Dicke model of 10 + 20 qubits

Qubits with Pauli matrices X, Y, Z form groups of N = 10 and 20, and Σₛ sums over group s. They couple to an untruncated mode through q = a + a† and yₛ = ΣₛXᵢ/√Nₛ. In units of a's quantum,
H = a†a + 0.25Σ₁Zᵢ + 2Σ₂Zᵢ + 0.5qy₁ + 0.2qy₂.
Enclose the ground energy E over all spin sectors, and ⟨q²⟩.

Bounds are rounded outwards (lower ones down, upper ones up), and product states' energies are rounded up. Gaps come from the printed numbers.

With |A|² = A†A, a†a = |a − a†|²/4 + q²/4 − 1/2, so the commuting coordinates x = (q, y₁, y₂) have the potential xᵀKx/4, with K = [1, 1, 0.4; 1, 0, 0; 0.4, 0, 0]. The qubits' splittings are Δ = 0.5, 4. If each group were an oscillator (Holstein–Primakoff), the squared frequencies would be the eigenvalues of diag(1, 0.5, 4)(K + diag(0, 0.5, 4)), so z³ − 17.25z² + 19.11z + 4.16 = 0 and z ≈ −0.186, 1.39, 16.0. A negative root means that ⟨X⟩ = 0 is unstable at large N, so there is no estimate. A product state with ⟨X⟩ = 0.877, 0.064, and each mode in its best Gaussian state, gives E ≤ −43.2040. Ritz's method on 5456 permutation-symmetric states about ⟨X⟩ = 0 gives E ≤ −43.2495, a gain of C ≈ 0.0455.

From below, subtract |A|²/4 for one operator A on each mode and each qubit, as if the ground state were a Gaussian in x.
For a: A = (a − a†) + 0.946q + 0.966y₁ + 0.082y₂. Its commutator leaves (0.946 − 1)/2 = −0.027.
For a qubit of group 1: A = −icY + 1.022(X − y₁/√10) + (0.28q + 0.328y₁ − 0.005y₂)/√10. Its own X has the weight 1.022 + (0.328 − 1.022)/10 = 0.9526, so c = 0.5/0.9526 ≈ 0.52488 makes the commutator supply 0.25Z. In the sum over the group, Σ(X − y/√N)² = N − y² and its cross terms cancel, so the group costs 10(c² + 1.022²)/4 ≤ 3.3.
For a qubit of group 2: A = −icY + 2.003(X − y₂/√20) + (0.162q − 0.038y₁ + 2.001y₂)/√20. Its own X has the weight 2.003 + (2.001 − 2.003)/20 = 2.0029, so c = 4/2.0029 ≈ 1.997104, and the cost is 20(c² + 2.003²)/4 ≤ 40.0022.
Let W's rows be the linear forms in x that end each A. What is left of K is
K + diag(0, 1.022², 2.003²) − WᵀW = [0.00044, 0.00048, −0.000334; 0.00048, 0.0023, −0.001534; −0.000334, −0.001534, 0.001259].
That is positive semidefinite, with the nonzero pivots 4.4e-4, 0.0018, 2.4e-4, so E ≥ −0.027 − 3.3 − 40.0022 = −43.3292.

With more digits, and with parts of W left out:
restriction | lower bound | gap/C | time
no x in the mode's A (adiabatic) | −43.705 | 10 | 10 ms
W diagonal | −44.352 | 24 | 10 ms
no q in the qubits' A | −43.382 | 2.9 | 10 ms
no y in the mode's A | −43.675 | 9.4 | 10 ms
no restriction | −43.3258 | 1.7 | 10 ms

Re-optimized squares give H + 0.05q² ≥ −42.9724 and H − 0.05q² ≥ −43.919. Subtracting E ≤ −43.2495 and dividing shows 5.542 ≤ ⟨q²⟩ ≤ 13.39 in the ground state, where a's vacuum has 1.

With one thing changed, and C taken afresh in each row:
change | product state's ⟨X⟩ | its energy | oscillator estimate | E | gap/C
mode–qubit couplings × 0.25 | 0, 0 | −42.5000000 | −42.5113666 | [−42.5113318, −42.5113231] | 7.7e-4
× 0.5 | 0, 0 | −42.50000 | −42.55308 | [−42.55193, −42.55166] | 0.0052
× 0.75 | 0.495, 0.02 | −42.524 | unstable | [−42.681, −42.667] | 0.098
× 1.5 | 0.979, 0.169 | −46.429 | unstable | [−46.503, −46.455] | 1.8
× 2 | 0.994, 0.315 | −51.977 | unstable | [−52.039, −52.008] | 1.0
each N × 4 | 0.877, 0.064 | −172.816 | unstable | [−172.933, −172.856] | 1.9
each N × 20 | 0.877, 0.064 | −864.081 | unstable | [−864.196, −864.121] | 1.9